Stability against breakup of charges (−1, +4, −1, −1, −1) of masses (10, 1, 1, 1, 1) in a plane

Five point charges move in a continuous plane, with H = Σ pᵢ²/2mᵢ + Σᵢ<ⱼ qᵢqⱼ/rᵢⱼ and ħ = 1. Particles 1 to 5 have charges −1, +4, −1, −1, −1 and masses 10, 1, 1, 1, 1. E is the bottom of the spectrum, at zero total momentum. No exclusion principle is imposed, as if identical particles were bosons or all had different internal states. Labels such as 12 name groups of particles. Is there a bound state, and by how much?

All bounds are rounded outwards (lower ones down, upper ones up). Percentages come from the printed numbers and, except the first trial function's, are rounded down.

By the HVZ theorem the continuum starts at the lowest breakup into two fragments. A trial energy proves binding only against lower bounds on those. A fragment with no attraction counts as 0, and a pair with attraction −g/r and ν = 1/mᵢ + 1/mⱼ has −2g²/ν. Triples are bounded below by a verified local energy (Barta) or by their pairs, and quadruples by a splitting into triples. Upper bounds come from Gaussians or from their own breakups. Rounded outwards:
12: g = 4, ν = 1.1, energy [−29.091, −29.090]
23, 24, 25: g = 4, ν = 2, energy −16
123, 124, 125: [−42.388, −42.209], at least 45% below its pair 12
234, 235, 245: [−28.540, −28.451], at least 77% below its pair 23
1234, 1235, 1245: [−52.216, −50.753]
2345: [−37.936, −37.049]

The breakups, up to symmetry, are:
fragments | their charges | energy
1234 + 5 | +1, −1 | [−52.216, −50.753]
123 + 45 | +2, −2 | [−42.388, −42.209]
2345 + 1 | +1, −1 | [−37.936, −37.049]
345 + 12 | −3, +3 | [−29.091, −29.090]
234 + 15 | +2, −2 | [−28.540, −28.451]
134 + 25 | −3, +3 | −16
1345 + 2 | −4, +4 | 0
The lowest is 1234 + 5. If the lowest breakup has oppositely charged fragments, their 1/r tail binds them. Here every breakup is of that type. So the system is bound whatever a trial function gives.

A first trial function is exp(−Σ aᵢⱼrᵢⱼ²), with a₁₂ = 20, a₂₃ = a₂₄ = a₂₅ = 2.4 and the rest zero. Its kinetic energy is Σaν ≈ (20 × 1.1 + 3 × 2.4 × 2) ≈ 36.4. Each ⟨1/r⟩ is √(2π/Ω), where Ω is the pair's resistance in a network of conductances aᵢⱼ: Ω₁₂ = 0.05000, Ω₁₃ = Ω₁₄ = Ω₁₅ = 0.4667, Ω₂₃ = Ω₂₄ = Ω₂₅ = 0.4167, Ω₃₄ = Ω₃₅ = Ω₄₅ = 0.8333. The potential energy is −4 × 11.21 + 3 × 3.669 − 12 × 3.883 + 3 × 2.746 ≈ −72.2. The total, about −35.8, is 31% short of −52.216.

Sums of such Gaussians, symmetrized and with every aᵢⱼ locally optimized as a random search adds terms, under a growing cap on their widths, give in ball arithmetic the upper bounds U. Margins are relative, and rounded down.
Gaussians | U | margin below −52.216 | below −50.753 (no proof) | seconds
1 | −45.0 | −13.9% | −11.4% | 0.03
4 | −53.8 | 3.03% | 6.00% | 0.2
12 | −55.1 | 5.52% | 8.56% | 0.8
35 | −55.432 | 6.15% | 9.21% | 2.6
100 | −55.464 | 6.22% | 9.28% | 9.1
300 | −55.468 | 6.22% | 9.29% | 49

U first passes −52.216 with four Gaussians. The system is bound, by at least 3.25. A separate splitting of H into triples gives E ≥ −59.29, so the binding energy is at most 8.54.

In the last trial state (⟨1/r⟩ is rounded so as to raise the energy, and ⟨r⟩ is uncertified):
pairs | qᵢqⱼ | ⟨1/r⟩ | ⟨r⟩ | ⟨r⟩ of the pair alone
12 | −4 | 14.971 | 0.131 | 0.138
13, 14, 15 | +1 | 5.7165 | 0.314 | –
23, 24, 25 | −4 | 6.6173 | 0.313 | 0.250
34, 35, 45 | +1 | 3.7358 | 0.451 | –